Ground-state phase diagram of the 4-state Potts model on the breathing kagome lattice

The infinite breathing kagome lattice has sites (0,0), (2,0), (0,2), repeated with periods (5,0) and (0,5), with metric R² = x² + xy + y². Each site has one of 4 colours s, and H = Σ J δ(sᵢ, sⱼ), counting each pair once, with couplings labelled by symmetry class.

class | R² | example | pairs per site
1 | 4 | (0,0) to (2,0) | 1
2 | 9 | (−3,0) to (0,0) | 1
5 | 39 | (0,0) to (5,2) | 2

Bound the ground-state energy per site, E₀, for all real J₁, J₂ and J₅.

With spatial averages P = ⟨δ(sᵢ, sⱼ)⟩, the energy per site is E = J₁P₁ + J₂P₂ + 2J₅P₅. An inequality that holds in every state of a small cluster can be averaged over all the cluster's symmetry images. That makes it a linear constraint on these moments in any configuration, periodic or not. Below, a, b, c, … are the values on a cluster's sites, in order, and brackets give the classes of their pairs.

On the triangle a (0,0), b (5,2), c (2,5) [bc in class 2; ab, ac in 5], weights −1, 1, 1 give ⟨Σ N²⟩ = 3 + 2P₂ − 4P₅ ≥ 1, or L₁ = 1 + P₂ − 2P₅ ≥ 0. Here N is the total weight of the sites of one colour, and 4 integers with a given sum have the least Σ N² when as equal as possible.
On the 4-site cluster a (0,2), b (0,0), c (−3,0), d (−5,0) [ab, cd in 1; bc in 2; da in 5], one of a = b, b = c, c = d, d ≠ a must fail. Their failure rates obey 2(1 − P₁) + (1 − P₂) + (P₅) ≥ 1, or L₂ = 2 − 2P₁ − P₂ + P₅ ≥ 0.
On a (−3,0), b (−5,0), c (0,2), d (0,0) [ab, cd in 1; da in 2; bc in 5], one of a = b, b = c, c = d, d ≠ a must fail. Their failure rates obey 2(1 − P₁) + (1 − P₅) + (P₂) ≥ 1, or L₃ = 2 − 2P₁ + P₂ − P₅ ≥ 0.
On (−3,0), (0,0), (0,2) [bc in 1; ab in 2; ac in a further class 3, with R² = 19], weights 1, −1, 1 give ⟨Σ N²⟩ = 3 − 2P₁ − 2P₂ + 2P₃ ≥ 1, or 1 − P₁ − P₂ + P₃ ≥ 0. On (−3,0), (0,0), (2,0) [bc in 1; ab in 2; ac in a further class 4, with R² = 25], weights 1, −1, 1 give ⟨Σ N²⟩ = 3 − 2P₁ − 2P₂ + 2P₄ ≥ 1, or 1 − P₁ − P₂ + P₄ ≥ 0. On a (2,−5), b (−5,0), c (0,0), d (0,2) [cd in 1; ac in 3; bc in 4; ab, ad, bd in 5], weights 1, 1, −1, 1 give ⟨Σ N²⟩ = 4 − 2P₁ + 6P₅ − 2P₃ − 2P₄ ≥ 1+1, or 1 − P₁ + 3P₅ − P₃ − P₄ ≥ 0. Adding these three cancels P₃ and P₄ and leaves L₄ = 3 − 3P₁ − 2P₂ + 3P₅ ≥ 0.
On (0,0), (2,0), (5,2) [ab in 1; bc in 3; ac in 5], weights −1, 1, 1 give ⟨Σ N²⟩ = 3 − 2P₁ − 2P₅ + 2P₃ ≥ 1, or 1 − P₁ − P₅ + P₃ ≥ 0. On (−5,0), (0,0), (0,2) [bc in 1; ab in 4; ac in 5], weights 1, 1, −1 give ⟨Σ N²⟩ = 3 − 2P₁ − 2P₅ + 2P₄ ≥ 1, or 1 − P₁ − P₅ + P₄ ≥ 0. On a (0,−3), b (−3,0), c (0,0), d (2,0) [cd in 1; ab, ac, bc in 2; ad in 3; bd in 4], weights 1, 1, 1, −1 give ⟨Σ N²⟩ = 4 − 2P₁ + 6P₂ − 2P₃ − 2P₄ ≥ 1+1, or 1 − P₁ + 3P₂ − P₃ − P₄ ≥ 0. Adding these three cancels P₃ and P₄ and leaves L₅ = 3 − 3P₁ + 3P₂ − 2P₅ ≥ 0.
On a (0,−3), b (−5,0), c (−3,0), d (0,0), e (2,0), f (−5,2), g (0,2), with [ab] for δ(a, b), add these lines, whose means follow the arrows:
  [bf] + [eg] − 7([bc] + [cf] + [de] + [dg]) → −26P₁
  8[cd] + 6([ac] + [ad]) → 20P₂
  −8([bg] + [ef]) → −16P₅
  2([cg] + [df]) − 2([ab] + [ae]) → 0, in class 3
  2([bd] + [ce]) − 2([af] + [ag]) → 0, in class 4
Over 4⁷ states the least sum is −26, so L₆ = 13 − 13P₁ + 10P₂ − 8P₅ ≥ 0.

These, with the obvious P₁ ≥ 0, P₂ ≥ 0, 1 − P₂ ≥ 0 and P₅ ≥ 0, enclose a polytope with 11 vertices. As E is linear, its least value at a vertex bounds E₀ from below.

vertex | k with Lₖ = 0 | P₁ | P₂ | P₅ | E
I | 1, 2, 3 | 1 | 1 | 1 | J₁ + J₂ + 2J₅
II | – | 0 | 0 | 0 | 0
III | 2, 3, 4, 5, 6 | 1 | 0 | 0 | J₁
IV | 4 | 1/3 | 1 | 0 | (J₁ + 3J₂)/3
V | 1 | 0 | 1 | 1 | J₂ + 2J₅
VI | 2, 4 | 2/3 | 1 | 1/3 | (2J₁ + 3J₂ + 2J₅)/3
VII | – | 0 | 1 | 0 | J₂
VIII | 1 | 0 | 0 | 1/2 | J₅
IX | 1, 3, 6 | 9/11 | 3/11 | 7/11 | (9J₁ + 3J₂ + 14J₅)/11
X | 1, 5, 6 | 3/4 | 1/8 | 9/16 | (6J₁ + J₂ + 9J₅)/8
XI | 1, 5 | 2/3 | 0 | 1/2 | (2J₁ + 3J₅)/3

Periodic structures realize these:
I: colour 1 everywhere.
II: colour 1 where x − y ≡ 3 mod 5; colour 2 for 2; otherwise colour 3 (3-site cell).
III: colour 1 where x − y ≡ 0, 2, 13 mod 15; colour 2 for 8, 10, 12; otherwise colour 3 (9-site cell).
IV: colour 1 where y ≡ 0 mod 3; colour 2 for 1; otherwise colour 3 (9-site cell).
V: colour 1 where x − y ≡ 0 mod 3; colour 2 for 2; otherwise colour 3 (9-site cell).
VI: colour 1 where y ≡ 0, 2, 5, 17 mod 20; otherwise colour 2 (12-site cell).
VII: colour 1 at (0,−3), (−3,0), (0,0); colour 2 at (5,2), (2,5), (5,5); colour 3 at (0,2), (−3,5), (0,5); otherwise colour 4, with periods (10,0), (0,10) (12-site cell).
VIII: colour 1 at (5,−3), (0,0), (2,5); colour 2 at (0,−3), (5,0), (−3,5); colour 3 at (2,0), (5,2), (0,5); otherwise colour 4, with periods (10,0), (0,10) (12-site cell).

No structure was found for IX, X or XI, so the bounds do not meet everywhere. At J₁ = −1, J₂ = 2, J₅ = −1, for example, XI and III give −5/3 ≤ E₀ ≤ −1, a gap of 22% of the range of the realized vertices' energies, −1 to 2. A structure found away from the vertices narrows this gap. A realized vertex is a ground state wherever no adjacent vertex (in brackets) is lower, for example:
II: J₁ ≥ 0 (III), J₂ ≥ 0 (VII), J₅ ≥ 0 (VIII).
III: J₂ + 2J₅ ≥ 0 (I), J₁ ≤ 0 (II), 3J₂ ≥ 2J₁ (IV), 3J₂ + 2J₅ ≥ J₁ (VI), 3J₂ + 14J₅ ≥ 2J₁ (IX), J₂ + 9J₅ ≥ 2J₁ (X), 3J₅ ≥ J₁ (XI).
IV: 2J₁ ≥ 3J₂ (III), J₁ + 2J₅ ≥ 0 (VI), J₁ ≤ 0 (VII).
V: J₁ ≥ 0 (I), J₅ ≤ 0 (VII), J₂ + J₅ ≤ 0 (VIII).
VI: J₁ + 4J₅ ≥ 0 (I), J₁ ≥ 3J₂ + 2J₅ (III), J₁ + 2J₅ ≤ 0 (IV).
VII: J₂ ≤ 0 (II), J₁ ≥ 0 (IV), J₅ ≥ 0 (V).
VIII: J₅ ≤ 0 (II), J₂ + J₅ ≥ 0 (V), J₁ ≥ 0 (XI).

The last table starts from the box in which each moment has its own range, and admits the Lₖ by cluster size. It counts the region's vertices and those that a structure realizes. The searches whose results were kept took 0.1 s.

inequalities | vertices | realized | relative volume
none | 8 | 5 | 1.57
up to 3 sites | 8 | 6 | 1.18
up to 4 sites | 10 | 8 | 1.0003
up to 7 sites | 11 | 8 | 1.0000